Anticommuting sets for a compass model in a field on an infinite chain of linked triangles

Each site has a spin ½ with Pauli matrices X, Y, Z, and a string is a product of these. H is the sum of h over all shifts of the site numbers by multiples of 3. Enclose the ground-state energy per cell, e₀, for
  (a) h = 2X₁X₂ − 2X₁X₃ + Z₂Z₃ − 2Y₃Y₄ − Y₁ − Y₂ − Y₃
  (b) h = 4X₁X₂ + 4X₁X₃ + 2Y₂Y₃ + 2Z₃Z₄ − X₁ − 2X₂ − X₃
  (c) h = −Z₁Z₂ − Y₁Y₃ − X₂X₃ − X₃X₄ − X₁ − X₂ − X₃ − Z₁ − Z₂ − Z₃

Bounds are rounded outwards (lower ones down, upper ones up). Percentages come from the rounded numbers as printed.

(a) Giving each term its own lowest eigenvalue, e₀ ≥ −10. After averaging the state over shifts, a string and its shifts have the same mean. These terms anticommute:
  X₁X₂ with Z₂Z₃, Y₁, Y₂
  X₁X₃ with Z₂Z₃, Y₃Y₄, Y₁, Y₃
  Z₂Z₃ with Y₃Y₄, Y₂, Y₃
  Y₃Y₄ with X₄X₅, X₄X₆
A sum Σ aP of mutually anticommuting strings squares to Σ a², so it is at least −√(Σ a²). Splitting the terms into such groups,
  2X₁X₂ − Y₂ ≥ −√(4 + 1) = −√5
  −2X₁X₃ + Z₂Z₃ − 2Y₃Y₄ ≥ −√(4 + 1 + 4) = −3
  −Y₁ − Y₃ ≥ −2 (term by term)
and e₀ ≥ −5 − √5 ≥ −7.2361.

Putting a = ⟨P⟩ gives Σ⟨P⟩² ≤ 1 on any such set. These inequalities can be added with weights, even where the sets overlap. The weighted sets
  2 × {X₁X₂, Y₁}
  2 × {X₁X₂, Z₂Z₃, Y₂}
  2 × {X₁X₃, Z₂Z₃, Y₃}
  3 × {X₁X₃, Z₂Z₃, Y₃Y₄}
  1 × {Y₃Y₄, X₄X₅}
add up to 5⟨X₁X₂⟩² + 5⟨X₁X₃⟩² + 7⟨Z₂Z₃⟩² + 4⟨Y₃Y₄⟩² + 2⟨Y₁⟩² + 2⟨Y₂⟩² + 2⟨Y₃⟩² ≤ 10. By Cauchy–Schwarz, with each squared coupling divided by its coefficient in that sum,
  ⟨h⟩² ≤ 10·(4/5 + 4/5 + 1/7 + 4/4 + 1/2 + 1/2 + 1/2) = 297/7,
so e₀ ≥ −6.5138.

For an upper bound, start from the state with Y₁ = Y₂ = Y₃ = 1, repeated every three sites. With c = cos θ and s = sin θ, U = exp(iθG/2) has U†PU = cP + i·sPG if P anticommutes with G. Apply U, with all its repeats, in turn for
  G = X₁Z₂, c₁ = 15/17, s₁ = −8/17
  G = Z₁X₃, c₂ = 12/13, s₂ = 5/13
Only products of the fixed strings have nonzero means in the starting state, so ⟨X₁X₂⟩ = s₁c₂ = −96/221, ⟨X₁X₃⟩ = c₁s₂ = 75/221, ⟨Z₂Z₃⟩ = s₁s₂ = −40/221, ⟨Y₃Y₄⟩ = c₁c₂² = 2160/2873, ⟨Y₁⟩ = c₁c₂ = 180/221, ⟨Y₂⟩ = c₁ = 15/17, ⟨Y₃⟩ = c₂ = 12/13. This gives ⟨h⟩ = 2·(−96/221) − 2·(75/221) − 40/221 − 2·(2160/2873) − 180/221 − 15/17 − 12/13 = −989/169 ≤ −5.8520.

Hence −6.5138 ≤ e₀ ≤ −5.8520, a gap of 11% of the trial energy's depth below the spectrum's mean (at 0). A ring of 12 sites gives −5.876 (uncertified).

(b) Term by term, e₀ ≥ −16. These terms anticommute:
  X₁X₂ with Y₂Y₃
  X₁X₃ with Y₂Y₃, Z₃Z₄
  Y₂Y₃ with Z₃Z₄, X₂, X₃
  Z₃Z₄ with X₃, X₄X₅, X₄X₆, X₄
Grouping the terms,
  4X₁X₃ + 2Y₂Y₃ + 2Z₃Z₄ ≥ −√(16 + 4 + 4) = −2√6
  −X₁ − 2X₂ + 4X₁X₂ − X₃ ≥ −8 (term by term)
and e₀ ≥ −8 − 2√6 ≥ −12.8990.

The weighted sets
  3 × {X₁X₂, Y₂Y₃}
  4 × {Y₂Y₃, X₂}
  8 × {X₁X₃, Y₂Y₃, Z₃Z₄}
  2 × {Y₂Y₃, Z₃Z₄, X₃}
  2 × {Z₃Z₄, X₄}
  5 × {Z₃Z₄, X₄X₅}
add up to 8⟨X₁X₂⟩² + 8⟨X₁X₃⟩² + 17⟨Y₂Y₃⟩² + 17⟨Z₃Z₄⟩² + 2⟨X₁⟩² + 4⟨X₂⟩² + 2⟨X₃⟩² ≤ 24. By Cauchy–Schwarz,
  ⟨h⟩² ≤ 24·(16/8 + 16/8 + 4/17 + 4/17 + 1/2 + 4/4 + 1/2) = 2640/17,
so e₀ ≥ −12.4618.

For an upper bound, take the state (unnormalized, with Z = 1 on ↑), repeated every three sites:
  6|↑↑↑⟩ + 5|↑↑↓⟩ + 5|↑↓↑⟩ + 6|↑↓↓⟩ − 6|↓↑↑⟩ − 5|↓↑↓⟩ − 5|↓↓↑⟩ − 6|↓↓↓⟩ on sites 1, 2 and 3, with ⟨X₁⟩ = −1, ⟨Z₁⟩ = ⟨Z₃⟩ = 0, ⟨X₂⟩ = ⟨X₃⟩ = 60/61, ⟨X₁X₂⟩ = ⟨X₁X₃⟩ = −60/61, ⟨Y₂Y₃⟩ = −11/61
A term's mean is the product of its parts' means in the blocks. This gives ⟨h⟩ = 4·(−60/61) + 4·(−60/61) + 2·(−11/61) + 1 − 2·(60/61) − 60/61 = −621/61 ≤ −10.1803.

Hence −12.4618 ≤ e₀ ≤ −10.1803, a gap of 22% of the trial energy's depth below the spectrum's mean (at 0). A ring of 12 sites gives −10.350.

(c) Term by term, e₀ ≥ −10. These terms anticommute:
  Z₁Z₂ with Y₁Y₃, X₂X₃, X₁, X₂
  Y₁Y₃ with X₂X₃, X₃X₄, X₁, X₃, Z₁, Z₃
  X₂X₃ with Z₂, Z₃
  X₃X₄ with Z₃, Z₄Z₅, Y₄Y₆, Z₄
  X₁ with Z₁
  X₂ with Z₂
  X₃ with Z₃
Grouping the terms,
  −X₂ − Z₂ ≥ −√(1 + 1) = −√2
  −Z₁Z₂ − X₂X₃ ≥ −√(1 + 1) = −√2
  −X₃ − Z₃ ≥ −√(1 + 1) = −√2
  −X₃X₄ − Z₄ − Y₄Y₆ ≥ −√(1 + 1 + 1) = −√3
  −X₁ ≥ −1
and e₀ ≥ −1 − 3√2 − √3 ≥ −6.9747.

The weighted sets
  4 × {X₂, Z₂}
  1 × {X₂X₃, Z₂}
  2 × {Z₁Z₂, Y₁Y₃, X₁}
  3 × {Z₁Z₂, Y₁Y₃, X₂X₃}
  2 × {Y₁Y₃, X₁, Z₁}
  4 × {Y₁Y₃, X₃, Z₃}
  1 × {Y₁Y₃, X₃X₄, Z₃}
  3 × {X₃X₄, Y₄Y₆, Z₄}
add up to 5⟨Z₁Z₂⟩² + 15⟨Y₁Y₃⟩² + 4⟨X₂X₃⟩² + 4⟨X₃X₄⟩² + 4⟨X₁⟩² + 4⟨X₂⟩² + 4⟨X₃⟩² + 5⟨Z₁⟩² + 5⟨Z₂⟩² + 5⟨Z₃⟩² ≤ 20. By Cauchy–Schwarz,
  ⟨h⟩² ≤ 20·(1/5 + 1/15 + 1/4 + 1/4 + 1/4 + 1/4 + 1/4 + 1/5 + 1/5 + 1/5) = 127/3,
so e₀ ≥ −6.5065.

For an upper bound, take the state, repeated every three sites:
  6|↑↑↑⟩ + 4|↑↑↓⟩ + 2|↑↓↑⟩ + 2|↑↓↓⟩ + 3|↓↑↑⟩ + |↓↑↓⟩ + 2|↓↓↑⟩ + |↓↓↓⟩ on sites 1, 2 and 3, with ⟨X₁⟩ = 56/75, ⟨Z₁⟩ = 3/5, ⟨X₂⟩ = 18/25, ⟨Z₂⟩ = 49/75, ⟨X₃⟩ = 22/25, ⟨Z₃⟩ = 31/75, ⟨Y₁Y₃⟩ = 16/75, ⟨Z₁Z₂⟩ = 13/25, ⟨X₂X₃⟩ = 2/3
This gives ⟨h⟩ = −13/25 − 16/75 − 2/3 − (22/25)·(56/75) − 56/75 − 18/25 − 22/25 − 3/5 − 49/75 − 31/75 = −6.0704.

Hence −6.5065 ≤ e₀ ≤ −6.0704, a gap of 7.2% of the trial energy's depth below the spectrum's mean (at 0). A ring of 12 sites gives −6.102.